How much charge puts OH⁸⁺'s 1sσ level at −32?

An electron in ℝ³ has H = −½Δ − λ(8/r_A + 1/r_B) in atomic units, with A and B fixed 0.25 apart. 1sσ is the lowest level with axial angular momentum 0. We enclose the coupling λ at which its energy is −32.

Bounds are rounded outwards (lower ones down, upper ones up), and the denominator ⟨P·WP⟩ is rounded down. Gaps come from the printed bounds.

Put ξ = (r_A+r_B)/0.25, η = (r_B−r_A)/0.25 and ψ = e^(−ξ)P(ξ,η). Times 2r_Ar_B, the equation becomes LP = λWP, with W = 2.25ξ + 1.75η ≥ 0.5 and
LP = −(ξ²−1)(P_ξξ − 2P_ξ) − 2ξ(P_ξ − P) − (1−η²)(P_ηη − P) + 2ηP_η.
L is symmetric for the weight e^(−2ξ), under which ξ and η are independent, with ⟨ξ⟩ = 3/2, ⟨ξ²⟩ = 5/2, ⟨η²⟩ = 1/3, ⟨η⁴⟩ = 1/5, ⟨η⁶⟩ = 1/7, ⟨η⁸⟩ = 1/9 and ⟨η¹⁰⟩ = 1/11.

λ is the lowest eigenvalue of this problem, and Temple's bound needs a floor ρ under the second. The values of 1/λ are the eigenvalues of the attraction relative to −½Δ + 32. For one charge Z they are (1/8)Z times 1 (once), 1/2, 1/3, …, from hydrogen's levels at m = 0. By Weyl's inequality, the sum's second is at most A's second plus B's first. So 1/λ₂ ≤ (1)(1/2) + (1/8)(1), and ρ = 8/5 will do. Adding the two top ones already gives λ ≥ 8/9.

L acts as
L(1) = 1 + 2ξ − η²,
L(η) = 3η + 2ξη − η³,
L(η²) = −2 + 7η² + 2ξη² − η⁴,
L(η³) = −6η + 13η³ + 2ξη³ − η⁵,
so P = 7 + 6η + 3η² + η³ has LP = 1 + 14ξ + 12η + 12ξη + 14η² + 6ξη² + 7η³ + 2ξη³ − 3η⁴ − η⁵ and WP = 15.75ξ + 12.25η + 13.5ξη + 10.5η² + 6.75ξη² + 5.25η³ + 2.25ξη³ + 1.75η⁴.
Then ⟨P·LP⟩/⟨P·WP⟩ ≈ 316.4413/335.7821, the mean, is between 0.9424 and 0.94241, so λ ≤ 0.94241. The residual f = LP − 0.94WP is
1 − 0.805ξ + 0.485η − 0.69ξη + 4.13η² − 0.345ξη² + 2.065η³ − 0.115ξη³ − 4.645η⁴ − η⁵.
Averaged over η, f² is about 2.8046 − 3.3333ξ + 1.0493ξ², and its exact coefficients give ⟨f²⟩ ≤ 0.428. The variance is at most ⟨f²/W⟩/⟨P·WP⟩, and W ≥ 0.5 puts that under 0.428/(0.5×335.7821) ≤ 0.00255. Temple's bound, mean − variance/(ρ − mean), is λ ≥ 0.9424 − 0.00255/(8/5 − 0.94241) ≥ 0.9385.

Goerisch's device recovers what W ≥ 0.5 wastes: for any polynomial w, ⟨f²/W⟩ ≤ 2⟨fw⟩ − ⟨Ww²⟩ + ⟨(f−Ww)²⟩/0.5. From 0.856 at w = 0, the best w of degrees (0,1) in ξ and η gives 0.845 (λ ≥ 0.93857), (1,2) gives 0.422 (λ ≥ 0.94048), (1,4) gives 0.217 (λ ≥ 0.94141), (2,6) gives 0.156 (λ ≥ 0.94169) and (4,8) gives 0.141 (λ ≥ 0.94176).

At w = 0, dropping any term but the 7 from 7 + 6η + 3η² + η³ leaves only λ ≤ 1.06 without 6η, [0.563, 0.962] without 3η² and [0.908, 0.944] without η³.

Lehmann's method maximizes Temple's bound over all P of given degrees in ξ and η, still with ρ = 8/5. The small w has the same degrees as P, and the large w, which the gap refers to, one more in ξ and two more in η. Each row raises whichever degree turns out to help more.
degrees | λ ≥ (small w) | λ ≥ (large w) | λ ≤ | gap/λ | time
(0,0) | none | 0.750 | 1.087 | 36% | 2 ms
(0,1) | 0.789 | 0.916 | 0.959 | 4.6% | 3 ms
(0,2) | 0.9259 | 0.9385 | 0.9432 | 0.50% | 4 ms
(0,3) | 0.93926 | 0.94169 | 0.94239 | 0.074% | 6 ms
(1,3) | 0.94154 | 0.94201 | 0.94225 | 0.025% | 20 ms
(1,4) | 0.942005 | 0.942168 | 0.942227 | 0.0063% | 30 ms
(2,4) | 0.942179 | 0.942208 | 0.942222 | 0.0015% | 50 ms
(3,4) | 0.9422035 | 0.9422152 | 0.9422208 | 0.00059% | 90 ms
(3,5) | 0.9422151 | 0.9422188 | 0.9422206 | 0.00019% | 0.1 s

By scaling, charges 8 and 1 at the distance 0.25λ have the energy (−32)/λ². By the virial theorem, distance times energy falls as they part, so OH⁸⁺ at 0.25 has 1sσ below (−32)/0.942221 ≤ −33.96.